Mean-field theory and entanglement in the XY model on the complete bipartite graph of 2 + 3 sites

Each site has a spin ½ with Pauli matrices X, Y, Z, and a string is a product of these. Is the lowest energy of a product of single-site states also a lower bound on the lowest eigenvalue E₀?
  (a) H = −3X₁X₃ − 3X₁X₄ − 3X₁X₅ − 3X₂X₃ − 3X₂X₄ − 3X₂X₅ − 2Y₁Y₃ − 2Y₁Y₄ − 2Y₁Y₅ − 2Y₂Y₃ − 2Y₂Y₄ − 2Y₂Y₅
  (b) H = −2X₁X₃ − 2X₁X₄ − 4X₁X₅ − 4X₂X₃ − 2X₂X₄ − 2X₂X₅ − Y₁Y₃ − 2Y₁Y₄ − Y₁Y₅ − Y₂Y₃ − 2Y₂Y₄ − Y₂Y₅

Bounds are rounded outwards (lower ones down, upper ones up). Percentages come from the rounded numbers as printed.

(a) Such a product, with Bloch vectors (xᵢ, yᵢ, zᵢ), has the energy E = −3x₁x₃ − 3x₁x₄ − 3x₁x₅ − 3x₂x₃ − 3x₂x₄ − 3x₂x₅ − 2y₁y₃ − 2y₁y₄ − 2y₁y₅ − 2y₂y₃ − 2y₂y₄ − 2y₂y₅. Each vector has length at most 1, so with one Lagrange multiplier for each site,
  L = 9(x₁² + y₁²) + 9(x₂² + y₂²) + 6(x₃² + y₃²) + 6(x₄² + y₄²) + 6(x₅² + y₅²) ≤ 36,
and completing the squares gives
  2E + L = (3/2)(−x₁ − x₂ + 2x₃)² + (3/2)(−x₁ − x₂ + 2x₄)² + (3/2)(2x₁ − x₂ − x₅)² + (9/2)(x₂ − x₅)² + (2/3)(−y₁ − y₂ + 3y₃)² + (2/3)(−y₁ − y₂ + 3y₄)² + (2/3)(−y₁ − y₂ + 3y₅)² + (1/7)(7y₁ − 2y₂)² + (45/7)y₂².
So every product of single-site states, and every mixture of them, has E ≥ −18.

Now allow entanglement, and start from the uniform mixture with X₂X₃ = X₁X₄ = X₂X₄ = X₂X₅ = 1. With c = cos θ and s = sin θ, U = exp(iθG/2) has U†PU = cP + i·sPG if P anticommutes with G. Apply U in turn for
  G = Z₂X₄Y₅, c₁ = 40/41, s₁ = −9/41
  G = Z₁Y₃X₄, c₂ = 40/41, s₂ = −9/41
  G = Y₁X₂Z₅, c₃ = 40/41, s₃ = −9/41
  G = Z₂Y₃X₄, c₄ = 40/41, s₄ = −9/41
Only products of the fixed strings have nonzero means in the starting state, so ⟨X₁X₃⟩ = ⟨X₂X₅⟩ = c₃c₄ = 1600/1681, ⟨X₁X₄⟩ = c₂c₃ = 1600/1681, ⟨X₁X₅⟩ = ⟨X₂X₃⟩ = c₁c₂ = 1600/1681, ⟨X₂X₄⟩ = c₁c₄ − s₁s₂s₃s₄ = 2683039/2825761, ⟨Y₁Y₃⟩ = −s₂ = 9/41, ⟨Y₁Y₄⟩ = ⟨Y₂Y₄⟩ = 0, ⟨Y₁Y₅⟩ = −s₃ = 9/41, ⟨Y₂Y₃⟩ = −s₁s₂s₃c₄ − c₁s₄ = 634320/2825761, ⟨Y₂Y₅⟩ = −s₁c₄ − c₁s₂s₃s₄ = 634320/2825761. This gives ⟨H⟩ = −3·(1600/1681) − 3·(1600/1681) − 3·(1600/1681) − 3·(1600/1681) − 3·(2683039/2825761) − 3·(1600/1681) − 2·(9/41) − 2·(9/41) − 2·(634320/2825761) − 2·(634320/2825761) ≤ −18.9016. That is 5.0% deeper than the bound on products. So mean-field theory gives no lower bound, and every ground state is entangled.

On any set of mutually anticommuting strings P, Σ⟨P⟩² ≤ 1, because the operator Σ⟨P⟩P has the mean Σ⟨P⟩² and squares to that same number. These inequalities can be added with weights. The weighted sets
  1 × {X₂X₃, Y₁Y₃}
  1 × {X₁X₃, Y₂Y₃}
  1 × {X₂X₄, Y₁Y₄}
  1 × {X₁X₄, Y₂Y₄}
  1 × {X₂X₅, Y₁Y₅}
  1 × {X₁X₅, Y₂Y₅}
add up to ⟨X₁X₃⟩² + ⟨X₁X₄⟩² + ⟨X₁X₅⟩² + ⟨X₂X₃⟩² + ⟨X₂X₄⟩² + ⟨X₂X₅⟩² + ⟨Y₁Y₃⟩² + ⟨Y₁Y₄⟩² + ⟨Y₁Y₅⟩² + ⟨Y₂Y₃⟩² + ⟨Y₂Y₄⟩² + ⟨Y₂Y₅⟩² ≤ 6. By Cauchy–Schwarz, with each squared coupling divided by its coefficient in that sum,
  ⟨H⟩² ≤ 6·(9 + 9 + 9 + 9 + 9 + 9 + 4 + 4 + 4 + 4 + 4 + 4) = 468,
so all states have ⟨H⟩ ≥ −6√13 ≥ −21.6334.

Hence −21.6334 ≤ E₀ ≤ −18.9016, a gap of 14% of the trial energy's depth below the spectrum's mean (at 0). Numerically (uncertified) E₀ ≈ −19.6205, so the lower bound has 74% of the slack.

(b) Here E = −2x₁x₃ − 2x₁x₄ − 4x₁x₅ − 4x₂x₃ − 2x₂x₄ − 2x₂x₅ − y₁y₃ − 2y₁y₄ − y₁y₅ − y₂y₃ − 2y₂y₄ − y₂y₅. With
  L = 8(x₁² + y₁²) + 8(x₂² + y₂²) + 6(x₃² + y₃²) + 4(x₄² + y₄²) + 6(x₅² + y₅²) ≤ 32,
we have
  2E + L = (−x₁ − x₂ + 2x₄)² + (−y₁ − y₂ + 2y₄)² + (2/3)(−x₁ − 2x₂ + 3x₃)² + (2/3)(−2x₁ − x₂ + 3x₅)² + (11/3)(x₁ − x₂)² + (1/6)(−y₁ − y₂ + 6y₃)² + (1/6)(−y₁ − y₂ + 6y₅)² + (4/15)(5y₁ − y₂)² + (32/5)y₂².
So every product of single-site states has E ≥ −16.

Now allow entanglement, and start from the uniform mixture with X₁X₃ = X₂X₃ = X₁X₄ = X₁X₅ = 1. Apply U in turn for
  G = Z₂X₃Y₄, c₁ = 24/25, s₁ = −7/25
  G = Z₁Y₄X₅, c₂ = 24/25, s₂ = −7/25
Then ⟨X₁X₃⟩ = ⟨X₁X₅⟩ = ⟨X₂X₄⟩ = c₂ = 24/25, ⟨X₁X₄⟩ = ⟨X₂X₃⟩ = ⟨X₂X₅⟩ = c₁ = 24/25, ⟨Y₁Y₃⟩ = ⟨Y₁Y₅⟩ = ⟨Y₂Y₃⟩ = ⟨Y₂Y₅⟩ = 0, ⟨Y₁Y₄⟩ = −s₂ = 7/25, ⟨Y₂Y₄⟩ = −s₁ = 7/25. This gives ⟨H⟩ = −2·(24/25) − 2·(24/25) − 4·(24/25) − 4·(24/25) − 2·(24/25) − 2·(24/25) − 2·(7/25) − 2·(7/25) = −16.48. That is 3.0% deeper than the bound on products, so the ground state is entangled.

The weighted sets
  1 × {X₂X₃, Y₁Y₃}
  1 × {X₁X₃, Y₂Y₃}
  1 × {X₂X₄, Y₁Y₄}
  1 × {X₂X₃, Y₂Y₄}
  1 × {X₁X₄, Y₂Y₄}
  1 × {X₁X₅, Y₁Y₄}
  1 × {X₂X₅, Y₁Y₅}
  1 × {X₁X₅, Y₂Y₅}
add up to ⟨X₁X₃⟩² + ⟨X₁X₄⟩² + 2⟨X₁X₅⟩² + 2⟨X₂X₃⟩² + ⟨X₂X₄⟩² + ⟨X₂X₅⟩² + ⟨Y₁Y₃⟩² + 2⟨Y₁Y₄⟩² + ⟨Y₁Y₅⟩² + ⟨Y₂Y₃⟩² + 2⟨Y₂Y₄⟩² + ⟨Y₂Y₅⟩² ≤ 8. By Cauchy–Schwarz,
  ⟨H⟩² ≤ 8·(4 + 4 + 16/2 + 16/2 + 4 + 4 + 1 + 4/2 + 1 + 1 + 4/2 + 1) = 320,
so all states have ⟨H⟩ ≥ −8√5 ≥ −17.8886.

Hence −17.8886 ≤ E₀ ≤ −16.48, a gap of 8.5% of the trial energy's depth below the spectrum's mean (at 0). Numerically E₀ ≈ −16.8345, so the lower bound has 75% of the slack.